Is there a gap in a four-state chain with the moves 03 ↔ 22, 11 ↔ 23, 12 ↔ 30 and 13 ↔ 33?

Each site of an infinite chain has the states |0⟩, |1⟩, |2⟩, |3⟩, and H = Σhᵢ, where hᵢ acts on 2 consecutive sites as P₁ + P₂ + 2P₃ + P₄ + P₅, with orthogonal projectors on
P₁: 2|03⟩ − 3|22⟩
P₂: 2|11⟩ − |23⟩
P₃: 3|12⟩ − 2|30⟩
P₄: 2|13⟩ − |33⟩
P₅: |21⟩
Bound Δ, the infimum of the positive spectrum over all finite defects and domain walls between zero-energy states.

All bounds are rounded outwards (lower ones down, upper ones up).

Up to period 3, the repeating patterns on which no term acts are 0, 01, 02, 001 and 002.

On 3 sites, h₁+h₂ splits the strings on which it acts into connected classes. Those with the lowest nonzero levels are:
013 033 211 223: [[52,−26,0,0], [−26,33,0,−30], [0,0,117,−26], [0,−30,−26,58]]/65, characteristic polynomial 325x⁴ − 1300x³ + 1625x² − 650x + 16, eigenvalues 0.0263, 0.772, 1.23, 1.97
031 221: [[4,−6], [−6,22]]/13, characteristic polynomial 13x² − 26x + 4, eigenvalues (13 − 3√13)/13, (13 + 3√13)/13
111 123 231 303 322: [[104,−26,−26,0,0], [−26,103,0,−60,0], [−26,0,13,0,0], [0,−60,0,60,−30], [0,0,0,−30,45]]/65, characteristic polynomial x(4225x⁴ − 21125x³ + 33351x² − 17523x + 1584), eigenvalues 0, 0.113, 0.845, 1.62, 2.42
112 130 232 312 330: [[142,−60,−26,0,0], [−60,92,0,0,−26], [−26,0,13,0,0], [0,0,0,90,−60], [0,−26,0,−60,53]]/65, characteristic polynomial x(4225x⁴ − 25350x³ + 47645x² − 28860x + 2916), eigenvalues 0, 0.125, 0.923, 2.08, 2.87
113 133 213 233 313 333: [[8,−2,0,−2,0,0], [−2,5,0,0,0,−2], [0,0,9,−2,0,0], [−2,0,−2,2,0,0], [0,0,0,0,4,−2], [0,−2,0,0,−2,2]]/5, characteristic polynomial 3125x⁶ − 18750x⁵ + 41625x⁴ − 41500x³ + 17580x² − 2160x + 16, eigenvalues 0.00791, 0.185, 0.823, 1.18, …

Lower bounds. Let εₘ be the least nonzero level of m consecutive terms with open ends. Terms more than 1 apart commute, so their products are ≥ 0, and ‖h‖ ≤ 2. Squaring the block and adding its translates, as Knabe did, then gives Δ ≥ (mεₘ − 2)/(m − 1), which no length below makes positive. A semidefinite program also looks for a γ for which H² − γH splits into positive m-term pieces and positive distant products, so Δ ≥ γ.
m | largest matrix | εₘ ≥ | in the class of | unknowns in the program | γ | seconds
2 | 6 | 0.00790 | 113 | 5 | fails (≈ −0.98) | 0.02
3 | 28 | 0.00268 | 1111 | 81 | fails (≈ −0.27) | 0.09
4 | 130 | 0.00430 | 01320 | – | not run | 0.07

Upper bounds. H maps a finite defect in such patterns only to other shapes and positions of it, and any positive level among these is at least Δ (z is the Bloch phase per step, tried at ±1). A search of hundreds of defects for low levels gave these examples:
- …000 31021 000… and …000 221021 000… form a closed class, which stays in place. On it 13H = [[17,−6], [−6,35]]. Here the lowest level is (26 − 3√13)/13 ≤ 1.168.
- …000 31 000… and …000 221 000… form a closed class, which stays in place. On it 13H = [[4,−6], [−6,22]]. Here the lowest level is (13 − 3√13)/13 ≤ 0.1680.
- …0101 2 2020… and …1010 3 0202… form a closed class, which travels in steps of 2. On it 13H = [[27,−12−6z⁻¹], [−12−6z,12]]. Its rank is 1 at z = 1, with null vector (2, 3), but 2 at z = −1. So a band rises continuously from zero, as about 0.57 times the squared change in wave number.

Hence Δ = 0, and no block of any length could give a positive bound.